Vibrational levels v = 0 to 3 of ⁶Li¹²³Sb

The ³Σ⁻ state of ⁶Li¹²³Sb, not rotating and with electron spin ignored, is modelled in cm⁻¹ on the whole line by

H = −2.94 d²/dx² + V, V = 14970y² − 500y³ + 300y⁴ + 600y⁵ + 700y⁶, y = 1 − e⁻ˣ < 1.

Here x = 1(r − 2.644) for a bond length r in Å, and the reduced mass 5.7345 u gives the kinetic coefficient K = 2.94. V was fitted to CCSD(T)/def2-TZVPP energies from 2.23 to 3.29 Å (rms error 0.5 cm⁻¹ about its unrounded minimum) and made to keep a single well outside that range; the rounded numbers define H.

Enclose the eigenvalues E₀ < … < E₃. Could a single Morse curve have these 4 levels? All claims are about this model, not about experiment.

Bounds, including derived ones and any figure marked "at least", are rounded outwards (lower ones down, upper ones up). Unless stated otherwise, widths and differences come from the printed numbers.

A lower bound on E₃ from a trial function needs one on E₄ first. The Morse curve M = 14950(y − 0.0009)² − 3 lies under V, since V − M ≈ 2.988 + 26.91y + 20y² − 500y³ + 300y⁴ + 600y⁵ + 700y⁶ is never negative for y ≤ 1 (Sturm's theorem). Its levels, 418.922(v + ½) − 2.94(v + ½)² − 3, are lower bounds by the min–max principle: E₀ ≥ 205.7, E₁ ≥ 618.7, E₂ ≥ 1025.9, E₃ ≥ 1427.2 and E₄ ≥ 1822.6.

As trial functions take φ_v = exp(−(70.84 − v)x − 71.4e⁻ˣ) L_v^(141.68 − 2v)(142.8e⁻ˣ), with L a Laguerre polynomial. They are the eigenfunctions of a Morse curve close to 14988(y − 0.00084)², and their mean energies ε and variances σ² are rational. Kato's inequalities, ε − σ²/(β − ε) ≤ E_v ≤ ε + σ²/(ε − α) for E_(v−1) ≤ α < ε < β ≤ E_(v+1), pass each level's best bound so far to its neighbour. Going down, the first step is 1432.17705 − 11.376/(1822.6 − 1432.17705) for E₃. Going up from E₀ ≤ 209.0790, the first step is 622.67703 + 3.667/413.59803 for E₁.

v | ε | σ² | lower | upper
0 | 209.07894 | 2.037 | 209.0740 | 209.0790
1 | 622.67703 | 3.667 | 622.6680 | 622.6859
2 | 1030.35947 | 4.6922 | 1030.3477 | 1030.3710
3 | 1432.17705 | 11.376 | 1432.1479 | 1432.2054

Lehmann's method uses all functions at once: if (H − λ)(H − 1822.6) is negative on a j-dimensional space, at least j levels lie between λ and 1822.6, and as at most 4 lie below that, E_(4−j) > λ. Take exp(−(67.84 + k)x − 71.4e⁻ˣ) for k = 0, …, N − 1, which span φ₀ to φ₃ at N = 4. With Ritz values from above, the widths, in parts per million of the fundamental (413.6 cm⁻¹), are as follows. The first row is the table above, and the others are taken before rounding. Only the first row's time includes optimizing the exponents.

functions | E₀ | E₁ | E₂ | E₃ | time
one each | 12 | 43 | 56 | 140 | 400 ms
N = 4 | 0.23 | 3.3 | 12 | 67 | 9 ms
N = 8 | <0.001 | <0.001 | 0.0015 | 0.19 | 8 ms
N = 12 | <0.001 | <0.001 | <0.001 | <0.001 | 10 ms

Combining the same 4 functions divides the width by 52 for E₀, and by 2.1 for E₃. For v = 1, ε is provably below E_v (by 0.0014), so the mean alone would have been a false upper bound. The best of these enclosures for ⁶Li¹²³Sb, rounded outwards, are:

v | E_v | E_v − 2E_(v−1) + E_(v−2)
0 | [209.07483, 209.07484] | –
1 | [622.67841, 622.67842] | –
2 | [1030.35716, 1030.35717] | [−5.92485, −5.92481]
3 | [1432.16480, 1432.16481] | [−5.87113, −5.87109]

A Morse spectrum has equal second differences, so these levels are not one. Extrapolating it from the lowest three gives 3E₂ − 3E₁ + E₀ for v = 3. That lies in [1432.11105, 1432.11112], and is too low by at least 0.053 cm⁻¹.

Gaps and ratios use the printed bounds unless stated. Intermediate decimals and uncertified values are each rounded from full precision.